Ten pairs in 20 random-matrix levels, with constant pairing

A grain has 20 twofold levels at ε₁, …, ε₂₀ = 0, 1.9, 2.9, 3.2, 4.3, 5.2, 6, 7.9, 8.7, 9.2, 11.1, 11.7, 13.1, 13.2, 14.3, 15.1, 16, 17.1, 17.5, 19. With b_i† creating a pair in level i and n_i = b_i†b_i = 0 or 1, H = Σ 2ε_i n_i − Σ G_ij b_i†b_j, where G_ij = 0.5 for all i and j. Bound the lowest energy E of 20 electrons that are all paired (184,756 states).

Bounds are rounded outwards (lower ones down, upper ones up). Gaps come from the printed numbers.

The best single filling of ten levels gives E ≤ 98.6 − 5 = 93.6. Second-order perturbation theory lowers that by 0.5²/3.8 + 0.5²/4.8 + 0.5²/5 + 0.5²/6 + … (100 terms) ≈ 1.577, to 92.023, which the bounds below show to be over E. ⟨H⟩ is linear in the positive matrix P_ij = ⟨b_i†b_j⟩ of trace 10, and a single pair's energies are ≥ −1.29, 2.58, 4.92, 6.14, …, so E ≥ 10·(−1.29) = −12.90. Yang's cap of 10·11/20 = 11/2 on P's eigenvalues gives E ≥ (11/2)·(−1.29) + (9/2)·2.58 ≥ 4.51.

Projected BCS gives E ≤ 89.127 and diagonalization gives E ≤ 88.904, a gain of 4.696 on the single filling, and gaps are shares of that. Minimizing ⟨H⟩ under more and more conditions that every state obeys (⪰ 0 marks a Gram matrix) gives lower bounds:
(1) P ⪰ 0, ⟨n_i⟩ ≤ 1 and Σ⟨n_i⟩ = 10 (210 moments, 80 ms): E ≥ 29.951, gap 1255%. This optimum has |P(1,2)| = 1.00, above √((1 − ⟨n₁⟩)(1 − ⟨n₂⟩)) = √((1 − 1.00)(1 − 1.00)), which (2) forbids.
(2) Holes, ⟨b_i b_j†⟩ ⪰ 0 (210 moments, 80 ms): E ≥ 83.412, gap 117%.
(3) Positive density matrices for all 190 sets of two levels (400 moments, 0.6 s): E ≥ 83.412, no gain to these digits.
(4) ⟨n_i n_j⟩ ⪰ 0 and Σ_j ⟨n_i n_j⟩ = 10⟨n_i⟩ (400 moments, 0.6 s): E ≥ 88.552, gap 7.5%.
(5) The 40 matrices ⟨m b_i†b_j + (1 − m) b_j b_i†⟩ ⪰ 0, with m = n_k or 1 − n_k and i, j ≠ k (400 moments, 1 s): E ≥ 88.552, no gain to these digits.
At (5), dropping (2) gives 88.449, (3) gives 83.802 and (4) gives 86.553.

Some of the moments at some of these optima (uncertified), beside the trial states':
optimum | (1) | (2) | (4) | projected BCS | diagonalization
⟨n₁⟩ | 1.00 | 0.94 | 0.98 | 0.98 | 0.98
⟨n₇⟩ | 1.00 | 0.65 | 0.92 | 0.92 | 0.93
⟨n₈⟩ | 0.86 | 0.50 | 0.85 | 0.85 | 0.85
⟨n₉⟩ | 0.56 | 0.50 | 0.78 | 0.78 | 0.78
⟨n₁₀⟩ | 0.45 | 0.50 | 0.72 | 0.71 | 0.72
⟨n₁₁⟩ | 0.23 | 0.50 | 0.27 | 0.27 | 0.27
⟨n₁₂⟩ | 0.19 | 0.50 | 0.20 | 0.20 | 0.20
⟨n₁₃⟩ | 0.13 | 0.42 | 0.11 | 0.11 | 0.11
⟨n₁₄⟩ | 0.13 | 0.40 | 0.11 | 0.11 | 0.10
⟨n₂₀⟩ | 0.05 | 0.07 | 0.02 | 0.02 | 0.02
P(10,1) | 0.67 | 0.17 | 0.06 | 0.07 | 0.06
P(10,9) | 0.50 | 0.50 | 0.20 | 0.21 | 0.20
P(10,11) | 0.32 | 0.50 | 0.32 | 0.25 | 0.26
P(10,12) | 0.29 | 0.50 | 0.27 | 0.23 | 0.23
P(10,20) | 0.15 | 0.18 | 0.08 | 0.08 | 0.08
P's top eigenvalue | 10.00 | 5.53 | 2.34 | 2.28 | 2.27

In all, E is 88.552 to 88.904, with the lower bound from step (4), whose own certificate isn't printed. Other sectors are bounded by separate runs of step (5) and of the trial states. A single electron added to level 11 blocks it and brings ε = 11.1, for an energy of 101.354 to 101.587, while 10 pairs have 88.552 to 88.904 and 11 have 109.443 to 109.794. The first minus the mean of the other two, an odd–even difference, is 2.005 to 2.590, so an unpaired electron in this level costs energy.